The one-dimensional soft-Coulomb model of [He–H–H–He]³⁺

Three electrons on a continuous line repel by w(r) = 1/√(r² + 2.25), in atomic units. Fixed nuclei of charges 2, 1, 1 and 2 at x = −3.75, −1.25, 1.25 and 3.75 attract each with v(x) = −2/√((x + 3.75)² + 2.25) − 1/√((x + 1.25)² + 2.25) − 1/√((x − 1.25)² + 2.25) − 2/√((x − 3.75)² + 2.25). E is the lowest doublet, and E′ the lowest quartet. Nuclear repulsion is not included.

Bounds, including those on v, orbital energies and Onsager's cost, are rounded outwards (lower ones down, upper ones up). Gaps and the percentage recovered come from the printed numbers.

Cutting the line at ±11 with Neumann conditions can only lower E, and v ≥ −0.588 outside. With one, two or three electrons out there, their repulsion dropped and the rest bounded as below, the energy is at least −3.778 − 0.588 = −4.366, −2.037 − 2 × 0.588 = −3.213 or −3 × 0.588 = −1.764. So a lower bound for |x| < 11 holds on the whole line, up to −4.366.

At the nuclei, v(1.25) = −2/√27.25 − 1/√8.5 − 2/3 − 2/√8.5 = −2.079 and v(3.75) = −2/√58.5 − 1/√27.25 − 1/√8.5 − 4/3 = −2.129. Inside the cuts, orbitals 1 to 5 have energies of at least −2.037, −1.943, −1.733, −1.488, −1.227. Dropping w gives E ≥ −2 × 2.037 − 1.943 = −6.017.

Onsager: w is positive definite, so the three electrons with countercharges 0.8, 0.7, 0.7 and 0.8 at −3.75, −1.25, 1.25 and 3.75 have energy ≥ 0, self-terms included. In place of their repulsion, v becomes −1.2/√((x + 3.75)² + 2.25) − 0.3/√((x + 1.25)² + 2.25) − 0.3/√((x − 1.25)² + 2.25) − 1.2/√((x − 3.75)² + 2.25), at a cost of ½(3 + 0.8² + 0.7² + 0.7² + 0.8²)w(0) + 1.61w(2.5) + 1.12w(5) + 0.64w(7.5) ≤ 2.604. The new levels inside the cuts give E ≥ −2 × 0.968 − 0.921 − 2.604 = −5.461, recovering 62% of w's effect (about 0.893).

A preliminary trial state gives E ≤ −5.12. Bazley's inequality w ≥ P[P(w + c)⁻¹P]⁻¹P − c holds for any projection P and shift c > 0. If P keeps the orbital products with energy under the cutoff −5.12 + 3c, all others stay at or above −5.12, and a finite matrix gives the bound. Projected singly, the pairs in the orbitals (1,1,2), even or odd under exchange, would trade means for harmonic means:
pair | number | ⟨w⟩ | 1/⟨1/(w + 0.1)⟩ − 0.1
(1,1) even | 1 | 0.395 | 0.338
(1,2) odd | 1.5 | 0.352 − 0.120 ≈ 0.232 | 0.213
(1,2) even | 0.5 | 0.352 + 0.120 ≈ 0.472 | 0.429
First order is about −6.017 + 0.395 + 1.5 × 0.232 + 0.5 × 0.472 ≈ −5.038. The cutoff −4.82 keeps 32 doublets and gives −5.126. The best trial state's main configurations in the first eight orbitals have these uncertified weights.
orbitals | energy | in that matrix's lowest state | in the best trial state
(1,1,2) | −2 × 2.037 − 1.943 = −6.017 | 0.8268 | 0.8225
(1,2,3) | −2.037 − 1.943 − 1.733 = −5.713 | 0.1174 | 0.1179
(1,1,4) | −2 × 2.037 − 1.488 = −5.562 | 0.0328 | 0.0334
(2,3,3) | −1.943 − 2 × 1.733 = −5.409 | 0.0100 | 0.0108
(1,2,5) | −2.037 − 1.943 − 1.227 = −5.207 | 0.0050 | 0.0056
(1,3,4) | −2.037 − 1.733 − 1.488 = −5.258 | 0.0046 | 0.0049
(3,3,4) | −2 × 1.733 − 1.488 = −4.954 | 0.0012 | 0.0015
all others | – | 0.0022 | 0.0034

Rayleigh–Ritz with walls at ±11 gives upper bounds, and gaps are relative to w's effect, 0.893.
c | cutoff | Neumann states | lower | upper | gap | time
0.1 | −4.82 | 32 | −5.1258 | −5.1231 | 0.30% | 60 ms
0.3 | −4.22 | 94 | −5.12460 | −5.12404 | 0.063% | 80 ms
0.7 | −3.02 | 349 | −5.124273 | −5.124185 | 0.0099% | 0.20 s
1.5 | −0.62 | 1357 | −5.1242175 | −5.1242103 | 0.00081% | 2.0 s
At the fixed cutoff −3.02, c = 0.035 gives −5.124427, c = 0.35 gives −5.124315, c = 0.7 gives −5.124273 and c = 0.77 gives only the omitted states' −3.02 − 3 × 0.77 = −5.33. Altogether −5.1242175 ≤ E ≤ −5.1242103.

The same method encloses the other state.
state | bound without w (inside the cuts) | main orbitals and weight | lower | upper | minus E
lowest quartet | −5.713 | (1,2,3), 94% | −4.9691935 | −4.9691891 | [0.1550168, 0.1550284]

Moving the four nuclei gives:
spacings | nuclear repulsion | that plus E | E′ − E
1.5, 1.5, 1.5 | 5w(1.5) + 4w(3) + 4w(4.5) = 4.3929 | [−1.77402, −1.77393] | [0.46028, 0.46041]
2, 2, 2 | 5w(2) + 4w(4) + 4w(6) = 3.5831 | [−2.00273, −2.00268] | [0.26891, 0.26899]
2.5, 2.5, 2.5 | 5w(2.5) + 4w(5) + 4w(7.5) = 3.00422324 | [−2.1199943, −2.1199870] | [0.1550168, 0.1550284]
3, 3, 3 | 5w(3) + 4w(6) + 4w(9) = 2.5759 | [−2.18360, −2.18354] | [0.08937, 0.08947]
4, 4, 4 | 5w(4) + 4w(8) + 4w(12) = 1.9926 | [−2.24506, −2.24498] | [0.03078, 0.03088]
The total falls at each step outwards.